Bazley against Temple for masses 3/2, 1 and 50 and charges −1/2, −1 and 2

In the 3D continuum (ħ = 1), three particles with masses 3/2, 1 and 50 and charges −1/2, −1 and 2 have
H = p₁²/3 + p₂²/2 + p₃²/100 + 1/(2r₁₂) − 1/r₁₃ − 2/r₂₃.
E is the bottom of the spectrum at zero total momentum.

Final and intermediate bounds are rounded outwards (lower ones down, upper ones up), with the masses around a fixed centre rounded up. Gaps come from the printed bounds.

1. Bazley's projection. Since p₃² = (p₁ + p₂)² = −p₁²/2 + p₂²/3 + (2/3)((3/2)p₁ + p₂)², the kinetic energy is at least that of masses 1.53 and 0.994 around a fixed centre. Without 1/(2r₁₂) the ground state is exp(−1.53r₁₃ − 1.988r₂₃), at −0.765 − 1.988 = −2.753, and the next level is 0.57375 higher. That alone gives E ≥ −2.753. The bare ground state has ⟨r₁₂⟩ = 3/3.06 + 3/3.976 − (3·1.53² + 7·1.53·1.988 + 3·1.988²)/(2·3.518³) ≤ 1.274, so by Cauchy–Schwarz 1/(2r₁₂) is at least (1/2)/1.274 times its projector. That lifts this one state and leaves the next level where it is.
E ≥ −2.753 + min((1/2)/1.274, 0.57375) ≥ −2.3606. It also shows that H's second level is at least −2.1793.

2. Screened exponents. For ψ = exp(−1.1r₁₃ − 1.9r₂₃),
Hψ/ψ = −4231/1875 − 367/(1500r₁₃) − 0.062/r₂₃ + 1/(2r₁₂) − 0.0418·cos θ, with θ the angle at 3.
1/r₁₃ has mean and standard deviation 1.1, and 1/r₂₃ has 1.9; cos θ has mean 0 and variance 1/3. These are independent. Particle 2's cloud has the potential 1/r − (1.9 + 1/r)e^(−3.8r), and ⟨1/r₁₂²⟩ = ∫k dk/((1 + k²/4.84)(1 + k²/14.44))².
⟨1/r₁₂⟩ = 1.1·1.9·(1.1² + 3·1.1·1.9 + 1.9²)/3³ ≈ 0.85844815
⟨1/r₁₂²⟩ = 2·2.09²·4.82/2.4² − 8·2.09⁴·ln(1.9/1.1)/2.4³ ≈ 1.2756531, so Var(1/r₁₂) ≈ 0.53872
⟨1/(r₁₂r₁₃)⟩ = 1.1²·1.9·4.9/3² ≈ 1.2516778, so their covariance is about 0.30738
⟨1/(r₁₂r₂₃)⟩ = 1.9²·1.1·4.1/3² ≈ 1.8090111, so their covariance is about 0.17796
⟨cos θ/r₁₂⟩ = 2.09²/3³ ≈ 0.16178
H's mean is −4231/1875 − (367/1500)·1.1 − 0.062·1.9 + (1/2)·0.85844815, between −2.2143 and −2.2142, so E ≤ −2.2142. Its variance, about ((367/1500)·1.1)² + (0.062·1.9)² + 0.0418²/3 + (1/4)·0.53872 − (367/1500)·0.30738 − 0.062·0.17796 − 0.0418·0.16178, is at most 0.1286.
Temple's inequality, mean − variance/(second level − mean), gives E ≥ −2.2143 − 0.1286/(2.2142 − 2.1793) ≥ −5.8992.

3. Retuned exponents, aimed at Temple's bound. For ψ = exp(−1.05r₁₃ − 1.926r₂₃),
Hψ/ψ = −2.27035776 − 0.279/r₁₃ − 0.03548/r₂₃ + 1/(2r₁₂) − 0.040446·cos θ.
1/r₁₃ has mean and standard deviation 1.05, and 1/r₂₃ has 1.926.
⟨1/r₁₂⟩ = 1.05·1.926·(1.05² + 3·1.05·1.926 + 1.926²)/2.976³ ≈ 0.8347008
⟨1/r₁₂²⟩ = 2·2.0223²·4.811976/2.606976² − 8·2.0223⁴·ln(1.926/1.05)/2.606976³ ≈ 1.209775, so Var(1/r₁₂) ≈ 0.51305
⟨1/(r₁₂r₁₃)⟩ = 1.05²·1.926·4.902/2.976² ≈ 1.175283, so their covariance is about 0.29885
⟨1/(r₁₂r₂₃)⟩ = 1.926²·1.05·4.026/2.976² ≈ 1.770556, so their covariance is about 0.16292
⟨cos θ/r₁₂⟩ = 2.0223²/2.976³ ≈ 0.15516
H's mean is −2.27035776 − 0.279·1.05 − 0.03548·1.926 + (1/2)·0.8347008, between −2.2143 and −2.2142, so E ≤ −2.2142. Its variance, about (0.279·1.05)² + (0.03548·1.926)² + 0.040446²/3 + (1/4)·0.51305 − 0.279·0.29885 − 0.03548·0.16292 − 0.040446·0.15516, is at most 0.1239.
Temple's inequality gives E ≥ −2.2143 − 0.1239/(2.2142 − 2.1793) ≥ −5.7645.

Result: −2.3606 ≤ E ≤ −2.2142. Relative to the trial state's total binding, 2.2142, the gaps are 24.3% (no repulsion), 6.6% (Bazley), 166% (Temple, screened exponents) and 160% (Temple, retuned exponents). A large basis gives −2.2273 (uncertified), 0.1333 above the lower bound and 0.0131 below the upper. By Eckart's inequality, the ground state's weight in exp(−1.1r₁₃ − 1.9r₂₃) is at least (2.2142 − 2.1793)/(2.3606 − 2.1793) ≥ 0.19.